17 + 10 unequal charges on the sphere S² with the logarithmic repulsion −ln r

27 classical particles lie on the unit sphere in ℝ³: 17 of kind A with charge q = 1 and 10 of kind B with charge q = 3. A pair at chord distance r has the energy qq′ times −ln r. Enclose the lowest total energy E₀.

Bounds are rounded outwards (lower ones down, upper ones up). Unless stated otherwise, gaps come from the printed bounds, and shares of the gap are rounded so that they add up.

With t = x·y = 1 − r²/2, two unit charges have f(t) = −½ ln(2 − 2t). The zonal polynomials of S² are P₁ = t, P₂ = (3t² − 1)/2, P₃ = (5t³ − 3t)/2, P₄ = (35t⁴ − 30t² + 3)/8, … By the addition theorem, Σ_ij z_i z_j P_k(t_ij) ≥ 0 for any weights z.

First take z = q. Then any h = Σ c_k P_k ≤ f with c₁, c₂, … ≥ 0 gives E₀ ≥ [2209c₀ − 107h(1)]/2, as Σq = 47 and Σq² = 107. That is the Delsarte–Yudin problem for M = 2209/107 ≈ 20.645 equal particles. If their low multipoles vanished, a particle's partners would have Σ t^j = M⟨t^j⟩ − 1, with the uniform average ⟨t^j⟩, that is −1, 5.8816, −1, 3.129, −1, 1.9493, … The best h of degree m touches f at the nodes t of their Gauss or Radau rule, with weights w, and proves 53.5 Σ w f. The table skips some m, and uses the unrounded t and w.
m | t (w) | f(t) | lower bound
1 | −0.051 (19.64) | −0.3714 | −390.4
2 | −1 (4.87), 0.262 (14.78) | −0.6931, −0.1948 | −334.6
3 | −0.605 (9.66), 0.485 (9.99) | −0.5831, −0.01498 | −309.3
4 | −1 (2.11), −0.344 (9.8), 0.581 (7.73) | −0.6931, −0.4946, 0.08788 | −301.33
5 | −0.799 (5.12), −0.100 (8.39), 0.642 (6.13) | −0.6402, −0.3945, 0.1667 | −297.78
7 | −0.953 (1.61), −0.604 (5.47), 0.031 (7.12), 0.665 (5.44) | −0.6813, −0.5829, −0.3308, 0.2009 | −296.85

A single h touches f at the same t for all pairs, whatever their charges. Instead give pairs of the kinds a and b their own h_ab = c_ab + Σ G_k[a, b] P_k ≤ f. If the matrices G_k are positive semidefinite, each multipole term T_k = ½ Σ_ij q_i q_j G_k[a_i, a_j] P_k(t_ij) is nonnegative, and E is a constant plus Σ_pairs qq′(f − h_ab) + Σ T_k. A certificate of degree 4, checked in interval arithmetic, is
h_AA = −0.2301 + 0.6705 P₁ + 0.2934 P₂ + 0.1462 P₃ + 0.06 P₄
h_AB = −0.23197 + 0.6514 P₁ + 0.269 P₂ + 0.1175 P₃ + 0.0387 P₄
h_BB = −0.23668 + 0.6329 P₁ + 0.2467 P₂ + 0.0954 P₃ + 0.0251 P₄
The G_k pass an exact positivity test, with determinants 3.7×10⁻⁵, 2.1×10⁻⁵, 0.00014, 8.3×10⁻⁶. The constant is qq′c_ab for each pair, less ½q² Σ_k G_k[a, a] for each particle:
E₀ ≥ 136 × (−0.2301) + 510 × (−0.23197) + 405 × (−0.23668) − 8.5 × 1.1701 − 45 × 1.0001 = −300.40405.

Semidefinite programs give the best certificates. The middle columns are the dual optimum's nearest shell with at least 0.05 partners, as t (partners), and are uncertified.
degree | A around A | A around B | B around B | lower bound | seconds
1 | 0.007 (16) | −0.039 (17) | −0.086 (9) | −390.1 | 0.07
2 | 0.341 (12.83) | 0.278 (12.29) | 0.211 (6.98) | −334.2 | 0.1
4 | 0.691 (8.07) | 0.598 (5.36) | 0.499 (4.3) | −300.37 | 0.1
6 | 0.811 (4.94) | 0.68 (3.79) | 0.545 (3.62) | −295.15 | 0.2
9 | 0.849 (2.53) | 0.712 (4.52) | 0.541 (2.78) | −294.238 | 0.3
15 | 0.851 (2.29) | 0.721 (4.38) | 0.559 (2.39) | −294.0730 | 0.7
24 | 0.851 (2.19) | 0.721 (4.5) | 0.559 (2.3) | −294.0721 | 1.1

The best of 800 numerical descents (point group C1) has its nearest pairs in these ranges (up to four in a row).
pairs | t (partners) | energy of all such pairs
A around A | 0.87 to 0.8 (2.59), 0.59 (0.12), 0.53 to 0.43 (1.88), 0.31 to 0.27 (0.59) | −31.9117
A around B | 0.76 to 0.66 (4.1), 0.44 to −0.33 (7.3), −0.46 to −1 (5.6) | −129.7904
B around B | 0.59 to 0.56 (2.4), 0.17 to 0.07 (1.8), −0.07 (0.2), −0.16 (0.4) | −132.2874
So −294.0721 ≤ E₀ ≤ −293.9895. Relative to the correlation energy (the 90.99 saved over random positions), the gap is 3.1% with a single h of degree 7, and with matrices 106% at degree 1, 44% at 2, 7.0% at 4, 1.3% at 6, 0.27% at 9, 0.092% at 15 and 0.091% at 24.

From unrounded values, the last gap comes from f − h on AB pairs (26%), T₈ (10%), T₉ (9%), T₁₁ (9%) and other terms, each no larger (46% in all). In the degree-24 certificate, the top eigenvectors of G₁, G₂, …, times the charges, weight a B 2.87, 2.62, 2.25, 1.78, 1.23, 0.63, −0.01, −0.66 times as much as an A, against the charge ratio 3.